Density-matrix conditions for a C₉H₉ radical with one hexagon in the Pariser–Parr–Pople model

The molecule is C₉H₉, with the SMILES [CH2]C1=CC=CC(=C)C1=C. Its nine carbons, numbered in that order, have one π orbital each, and the nine bonds are 1–2–…–7, 8–9, 2–8 and 6–8. The Hamiltonian is H = −t Σ hᵢⱼ + U Σ nᵢ↑nᵢ↓ + Σ Vᵢⱼ(nᵢ − 1)(nⱼ − 1), where hᵢⱼ = Σσ (c†ᵢσ cⱼσ + h.c.) hops along a bond. Here t = 2.4 eV and U = 11.26 eV. The geometry is idealized as flat, with bonds of 1.4 Å, regular rings and radial bonds from the rings. The last sum has each pair of atoms once. At r Å apart, Vᵢⱼ is Ohno's form U/√(1 + (Ur/14.4)²) rounded to 0.01 eV, which at the shortest distances gives 7.59 eV at 1.40 Å, 5.25 eV at 2.425 Å and 4.68 eV at 2.80 Å.

We bound E₀, the lowest energy of this finite lattice model with nine π electrons and any spin, by minimizing ⟨H⟩ under conditions that every two-electron density matrix obeys. The dual solutions are verified in interval arithmetic.

Bounds are rounded outwards (lower ones down, upper ones up). Gaps, gains and their percentages come from the printed numbers.

The Hückel levels are ±5.433, ±3.394, ±3.070, ±1.172 and 0 eV, so nine free electrons leave an open shell, with one in the orbital at 0 eV. The best determinant found gives E₀ ≤ −17.474 eV and a Lanczos vector of spin 1/2 over 15,876 determinants gives E₀ ≤ −18.581 eV, a correlation energy of 1.107 eV.

Averaged over spin rotations and the symmetry (1↔7, 2↔6, 3↔5), the one- and two-electron density matrices have 918 distinct entries, which fix ⟨H⟩ and are tied by ⟨Σnᵢ⟩ = 9 and ⟨c†c(Σnᵢ − 9)⟩ = 0. Condition D asks for ⟨A†A⟩ ≥ 0 for every combination A of products cc, which gives blocks of 45 singlet and 36 triplet pairs. Alone, it lets all 36 electron pairs take the ground state of two electrons with the one-body terms divided by 8, after the products of charges are expanded. That energy is at least −7.4827 eV for a singlet and −7.4578 eV for a triplet, so E₀ ≥ 189.44 + 36×(−7.4827) = −79.9372 eV. This puts 4.80 electrons in one orbital.

Q does the same for c†c†, and G for c†c less a constant, with 81 charge and 81 spin operators. T1 and T2 ask for ⟨A†A + AA†⟩ ≥ 0 with A made of ccc or of c†cc, in which three-electron terms cancel. Here their terms lie on at most two atoms or on one of the 12 connected triples. Symmetry splits the blocks further.

conditions | largest block | seconds | E₀ ≥ | gap/correlation energy
DQ | 27 | 0.8 | −46.761 | 2546%
DG | 45 | 2.7 | −19.038 | 41%
DQG | 45 | 3.1 | −18.986 | 37%
DQG + T1 | 51 | 4.1 | −18.943 | 33%
DQG + T2 terms within a bond | 45 | 3.6 | −18.986 | 37%
DQG + T2 terms on any two atoms | 123 | 5.3 | −18.901 | 29%
DQG + T1 + T2 | 159 | 9.8 | −18.843 | 24%
DQG at Sᶻ = ½, without the spin average | 89 | 39 | −18.849 | 24%

The optima found violate the missing conditions by these lowest eigenvalues, for A with a unit vector of coefficients over distinct products of spin orbitals.

optimum | Q (singlet, triplet) | G (charge, spin) | T1 (spin ½, 3/2) | T2 (spin ½, 3/2)
D | −3.1, −3.1 | −14, −17 | −3.0, −1.4 | −12, −12
DQ | imposed | −3.5, −2.1 | −0.50, −0.50 | −3.5, −1.2
DG | −0.039, −0.012 | imposed | −0.019, −0.0056 | −0.024, −0.013
DQG | imposed | imposed | −0.0054, −0.0058 | −0.0083, −0.013
DQG + T1 | imposed | imposed | imposed | −0.0079, −0.013

A most violated T2 operator at the DQG optimum has 0.0%, 99.6% and 0.4% of its weight on one, two and three atoms. Of the 0.143 eV that T1 and T2 gain together, T1 alone brings 30% and T2 within bonds 0%. Taking one block out of DQG lowers its unrounded bound (in eV) by 21.269 for G's charge block, 0.366 for G's spin block, 0.043 for D's singlets, 0.043 for Q's singlets, 0.003 for D's triplets and 0.003 for Q's triplets. Some of the uncertified optimal moments compare with the symmetry-averaged trial state's as follows.

moment | DQ | DQG | all five | trial state
⟨n₁↑n₁↓⟩ | 0.000 | 0.119 | 0.122 | 0.130
⟨n₂↑n₂↓⟩ | 0.000 | 0.188 | 0.198 | 0.201
⟨n₃↑n₃↓⟩ | 0.000 | 0.156 | 0.164 | 0.170
⟨n₄↑n₄↓⟩ | 0.000 | 0.178 | 0.185 | 0.191
⟨n₈↑n₈↓⟩ | 0.000 | 0.186 | 0.193 | 0.197
⟨h₁₂⟩ | 0.000 | 1.361 | 1.361 | 1.395
⟨h₂₃⟩ | 0.000 | 0.979 | 0.975 | 0.963
⟨h₂₈⟩ | 0.000 | 0.746 | 0.762 | 0.723
⟨h₃₄⟩ | 0.000 | 1.251 | 1.255 | 1.262
⟨h₈₉⟩ | 0.000 | 1.513 | 1.508 | 1.558
⟨S₁·S₂⟩ | 0.000 | −0.324 | −0.309 | −0.309
⟨S₂·S₃⟩ | 0.000 | −0.178 | −0.163 | −0.149
⟨S₂·S₈⟩ | 0.000 | −0.094 | −0.092 | −0.079
⟨S₃·S₄⟩ | 0.000 | −0.268 | −0.258 | −0.249
natural occupation 4 | 1.000 | 1.789 | 1.771 | 1.798
natural occupation 5 | 1.000 | 1.000 | 1.000 | 1.000
natural occupation 6 | 1.000 | 0.211 | 0.230 | 0.202

As the electron number N varies, the first three rungs give these lower bounds.

N | best determinant | trial spin | E₀ ≤ | DQ | DG | DQG | last gap/correlation energy
7 | −16.622 | 1/2 | −17.471 | −29.650 | −17.906 | −17.837 | 43%
8 | −19.660 | 0 | −20.933 | −40.627 | −21.449 | −21.360 | 34%
9 | −17.474 | 1/2 | −18.581 | −46.761 | −19.038 | −18.986 | 37%
10 | −8.400 | 0 | −9.673 | −29.367 | −10.438 | −10.100 | 34%
11 | 5.898 | 1/2 | 5.049 | −7.130 | 4.177 | 4.683 | 43%